Three-spin clusters in a Heisenberg magnet on a bow tie

Site i has spin sᵢ and spin vector Sᵢ (ħ = 1). Enclose the lowest eigenvalue E₀ of
  (a) H = 4S₁·S₂ + 2S₁·S₃ + 2S₂·S₃ + 4S₃·S₄ + 4S₃·S₅ + 3S₄·S₅, with all spins 1/2
  (b) H = 3S₁·S₂ + S₁·S₃ + S₂·S₃ + S₃·S₄ + S₃·S₅ + 3S₄·S₅, with all spins 1/2
  (c) H = S₁·S₂ + 6S₁·S₃ + 3S₂·S₃ + 6S₃·S₄ + 3S₃·S₅ + 6S₄·S₅, with all spins 1/2

Bounds are rounded outwards (lower ones down, upper ones up). Percentages come from the rounded numbers as printed.

(a) Giving each term its own lowest eigenvalue, E₀ ≥ −57/4. On the doublets of three spins ½, the swaps 2Sᵢ·Sⱼ + ½ act as reflections in mirrors 60° apart. So a cluster with couplings u, v, w has the levels −(u + v + w)/4 ± R/2, with R² = u² + v² + w² − uv − uw − vw, and a quartet at (u + v + w)/4. Split H into these parts:
  2S₁·S₂ ≥ −3/2
  2S₁·S₂ + 2S₁·S₃ + 2S₂·S₃ has R² = 4 + 4 + 4 − 4 − 4 − 4 = 0, minimum −3/2
  4S₃·S₄ + 4S₃·S₅ + 3S₄·S₅ has R² = 16 + 16 + 9 − 16 − 12 − 12 = 1, minimum −13/4
The shared terms add up: 2 + 2 = 4 for S₁·S₂. So E₀ ≥ −25/4 = −6.25.

For an upper bound, take the state with
  S₄ + S₅ (spin 1) and S₃ coupled to spin 1/2 up, with scalar product −1 and ⟨S₃ᶻ⟩ = −1/6, ⟨S₄ᶻ⟩ = ⟨S₅ᶻ⟩ = 1/3
  the singlet S₁·S₂ = −3/4
In a group of sites at its largest spin p, Sᵢ acts as sᵢ/p times the group's spin, and an inner bond gives sᵢsⱼ. The moments follow from a rule: if spins p and q are coupled to total spin S with Sᶻ = S, the first has the mean z component [S(S+1) + p(p+1) − q(q+1)]/(2S + 2). A bond between separate factors of the state gives ⟨Sᵢᶻ⟩⟨Sⱼᶻ⟩. This gives ⟨H⟩ = 4·(−3/4) + 4·(−1/2) + 4·(−1/2) + 3·(1/4) = −25/4 = −6.25. The bounds meet, so E₀ = −25/4 = −6.25.

(b) Term by term, E₀ ≥ −15/2. Split H into these parts:
  2S₁·S₂ ≥ −3/2
  2S₄·S₅ ≥ −3/2
  S₁·S₂ + S₁·S₃ + S₂·S₃ has R² = 1 + 1 + 1 − 1 − 1 − 1 = 0, minimum −3/4
  S₃·S₄ + S₃·S₅ + S₄·S₅ has R² = 0, minimum −3/4
Here 2 + 1 = 3 for S₁·S₂, S₄·S₅. So E₀ ≥ −9/2 = −4.5.

For an upper bound, take the state with
  the singlets S₁·S₂ = S₄·S₅ = −3/4
  S₃ᶻ = 1/2
This gives ⟨H⟩ = 3·(−3/4) + 3·(−3/4) = −9/2 = −4.5. The bounds meet, so E₀ = −9/2 = −4.5.

(c) Term by term, E₀ ≥ −75/4. Split H into these parts:
  S₁·S₂ + 4S₁·S₃ + 3S₂·S₃ has R² = 1 + 16 + 9 − 4 − 3 − 12 = 7, minimum −2 − √7/2
  2S₁·S₃ + S₃·S₄ has R² = 4 + 1 − 2 = 3, minimum −3/4 − √3/2
  5S₃·S₄ + 3S₃·S₅ + 6S₄·S₅ has R² = 25 + 9 + 36 − 15 − 30 − 18 = 7, minimum −7/2 − √7/2
Here 4 + 2 = 6 for S₁·S₃; 1 + 5 = 6 for S₃·S₄. So E₀ ≥ −25/4 − √3/2 − √7 ≥ −9.7618.

For an upper bound, take 4a − b + c, where a = (1,3)(4,5), b = (1,5)(3,4), c = (2,3)(4,5) are products of singlets (↑↓ − ↓↑)/√2, with the free spin up. Between two of them, Sᵢ·Sⱼ is −3/4 or 3/4 times the overlap if their bonds link i to j in an odd or even number of steps, and otherwise 0. So
  ⟨a|H|a⟩ = (3/4)(−6 − 6) = −9
  ⟨a|b⟩ = −1/2, ⟨a|H|b⟩ = (−3/8)(−6 − 6 + 3 − 6) = 45/8
  ⟨a|c⟩ = 1/2, ⟨a|H|c⟩ = (3/8)(1 − 6 − 3 − 6) = −21/4
  ⟨b|H|b⟩ = (3/4)(−6) = −9/2
  ⟨b|c⟩ = −1/4, ⟨b|H|c⟩ = (−3/16)(1 − 6 − 3 − 6 + 3 − 6) = 51/16
  ⟨c|H|c⟩ = (3/4)(−3 − 6) = −27/4
and ⟨H⟩ = [16·(−9) − 8·(45/8) + 8·(−21/4) − 9/2 − 2·(51/16) − 27/4]/[16 − 8·(−1/2) + 8·(1/2) + 1 − 2·(−1/4) + 1] = −1989/212 ≤ −9.3820.

Hence −9.7618 ≤ E₀ ≤ −9.3820, a gap of 4.0% of the trial energy's depth below the spectrum's mean (at 0). Numerically (uncertified) E₀ ≈ −9.3936, so the lower bound has 97% of the slack.